Free energy of the four-state Potts model with couplings of both signs on the kagome lattice with second neighbours

The infinite kagome lattice with second neighbours has sites A, B and C in each cell (x,y). With a bare letter meaning cell 0, the bonds of type 1 are the translates of A–B, A–B(−1,0), A–C, A–C(0,−1), B–C and B–C(1,−1); those of type 2 are the translates of A–B(0,−1), A–B(−1,1), A–C(−1,0), A–C(1,−1), B–C(1,0) and B–C(0,−1). Each site has one of the colours a, b, c, d, and δᵢⱼ is 1 for equal colours and 0 otherwise. The Boltzmann weight has a factor (2/3)^δᵢⱼ for each bond of type 1 and (5/2)^δᵢⱼ for each bond of type 2. Z sums these weights on a box of N sites with free boundaries. Bound p = lim (ln Z)/N, which is −βf per site.

Bounds are rounded outwards (lower ones down, upper ones up). Gaps and percentages come from the printed numbers.

Label sublattices by x − y mod 3, and give the states a, b, c, d independent probabilities (1/61, 2/61, 1/61, 57/61) on A₀, B₁ and C₂; (57/61, 2/61, 1/61, 1/61) on A₁, B₂ and C₀; (1/61, 2/61, 57/61, 1/61) on A₂, B₀ and C₁. By Gibbs–Bogoliubov, p is at least any state's entropy plus its mean log weight, here 0.3102 + 0.0640 ln(2/3) + 1.7495 ln(5/2), so p ≥ 1.8873.

Order the sites by y, then x, then letter, and write the weight as a product of one factor W per site, which depends on that site and on a few earlier ones, its shield. Summing over the last site turns its W into a number R(shield), and so on backwards, so each site multiplies Z by between min R and max R. Moving a positive factor from some sites in one W to their translates in another leaves p unchanged, and can make R more even. Each site is numbered 0, and its shield 1, 2, … is the first k of its list, but always includes those before the semicolon, with which it interacts.
A: C(−1,0), B(−1,0), C(1,−1), C(0,−1), B(0,−1); A(1,−1), C(2,−1)
B: A, C(1,−1), A(1,−1), C(0,−1); C(2,−1), B(−1,0), B(1,−1)
C: B, A, B(−1,0); C(2,−1), B(1,−1), C(−1,0), C(1,−1)
Shield states are listed up to permuting the colours.

With nothing moved, only the sites that interact with site 0 matter.
A: W = (2/3)^(δ₀₂ + δ₀₄) · (5/2)^(δ₀₁ + δ₀₃ + δ₀₅). The 51 sums run from R(aabbc) = 2×5/3 + 5/2 + 1 = 41/6 to R(ababa) = 125/8 + 4/9 + 2 = 1301/72.
B: W = (2/3)^(δ₀₁ + δ₀₂) · (5/2)^(δ₀₃ + δ₀₄), so R(aaaa) = 52/9, R(aaab) = R(aaba) = 101/18, R(aabb) = 4/9 + 25/4 + 2 = 313/36, R(aabc) = 58/9, R(abaa) = R(abbb) = 41/6, R(abab) = R(abba) = 2×5/3 + 2 = 16/3, R(abcc) = 103/12, R(abcd) = 19/3, and otherwise R = 35/6.
C: W = (2/3)^(δ₀₁ + δ₀₂) · (5/2)^δ₀₃, so R(aaa) = 10/9 + 3 = 37/9, R(aab) = 4/9 + 5/2 + 2 = 89/18, R(aba) = R(abb) = 5/3 + 2/3 + 2 = 13/3, R(abc) = 2×2/3 + 5/2 + 1 = 29/6.
Hence 41/6 × 16/3 × 37/9 ≤ e^(3p) ≤ 1301/72 × 313/36 × 89/18, and 1.669 ≤ p ≤ 2.219.

At k = 3, move factors from 3,5 of A to 0,3 of C; 3,4 of B to 0,1 of A; 2,3 of B to 0,2 of C and 2,3 of C to 0,2 of A.
A: W = (2/3)^(δ₀₂ + δ₀₄) · (5/2)^(δ₀₁ + δ₀₃ + δ₀₅) · (9/10)^(δ₀₂ + δ₃₅) · (4/3)^δ₀₁. The 51 sums run from R(abbbb) = 3 + 9/4 + 2×9/10 = 141/20 to R(ababa) = 75/4 + 9/25 + 2×9/10 = 2091/100.
B: W = (2/3)^(δ₀₁ + δ₀₂) · (5/2)^(δ₀₃ + δ₀₄) · (3/4)^δ₃₄ · (6/5)^δ₂₃, so R(aaaa) = 26/5, R(aaab) = 101/15, R(aaba) = 101/18, R(aabb) = 313/48, R(aabc) = 58/9, R(abaa) = 25/8 + 1/2 + 2×3/4 = 41/8, R(abab) = 16/3, R(abac) = R(abca) = R(abcb) = 35/6, R(abba) = 32/5, R(abbb) = 123/20, R(abbc) = 4/5 + 2 + 3 + 6/5 = 7, R(abcc) = 103/16, R(abcd) = 19/3.
C: W = (2/3)^(δ₀₁ + δ₀₂) · (5/2)^δ₀₃ · (10/9)^(δ₀₃ + δ₂₃) · (5/6)^δ₀₂, so R(aaa) = 1.143 + 3×1.111 = 4.476, R(aab) = 0.370 + 2.778 + 2 = 5.148, R(aba) = 1.85185 + 0.55556 + 2 ≈ 4.407, R(abb) = 0.741 + 1.715 + 2×1.111 = 4.678, R(abc) = 0.6667 + 0.5556 + 2.7778 + 1 ≈ 5.000.
Hence, rounding outwards, 141/20 × 41/8 × 4.407 ≤ e^(3p) ≤ 2091/100 × 7 × 5.149, and 1.690 ≤ p ≤ 2.209.

Next, arbitrary moved factors are optimized for each side separately, the lower one by a local search. The upper bound is then the Markov entropy decomposition, which replaces the entropy per site by that of a site given its shield. Gaps are relative to Δ = p − 1.6417, the gain over uniformly random states, which is 0.305 at the midpoint of the best bounds.
k | shield states | p ≥ | p ≤ | gap/Δ | time
3 | 71 | 1.724 | 2.094 | 121% | 0.09 s
4 | 81 | 1.735 | 2.091 | 117% | 0.09 s
5 | 153 | 1.760 | 2.043 | 93% | 0.1 s
6 | 561 | 1.804 | 2.021 | 71% | 0.3 s
7 | 2,145 | 1.860 | 2.007 | 48% | 2 s

Adding C(2,−1) for A, B(1,−1) for B and C(1,−1) for C at k = 7 divides the gap by 1.5, while adding C(2,−1) for C at k = 4 removes 3.8% of it. No lower bound in the table beats the product state's, so the result is 1.8873 ≤ p ≤ 2.007. The Bethe approximation, 1.9059, is not excluded by the bounds. At k = 6, the upper bound is 2.219 with nothing moved, no better with one-site factors, 2.032 with pairs, 2.022 with triples and 2.021 with four-site factors, as with all factors.

The local distribution that attains the k = 7 upper bound has, uncertified, ⟨δᵢⱼ⟩ = 0.083 on type 1 and ⟨δᵢⱼ⟩ = 0.726 on type 2, against 0.032 and 0.875 in the product state. With the weight (5/2)^(δᵢⱼ) changed to w^(δᵢⱼ), w = 5/4 gives p ≤ 1.3367 and w = 5 gives p ≤ 3.2409. As p is convex in ln w, with slope 2⟨δᵢⱼ⟩ on type 2, chords to p ≥ 1.8873 prove 0.39 ≤ ⟨δᵢⱼ⟩ ≤ 0.98, averaged over bonds of type 2.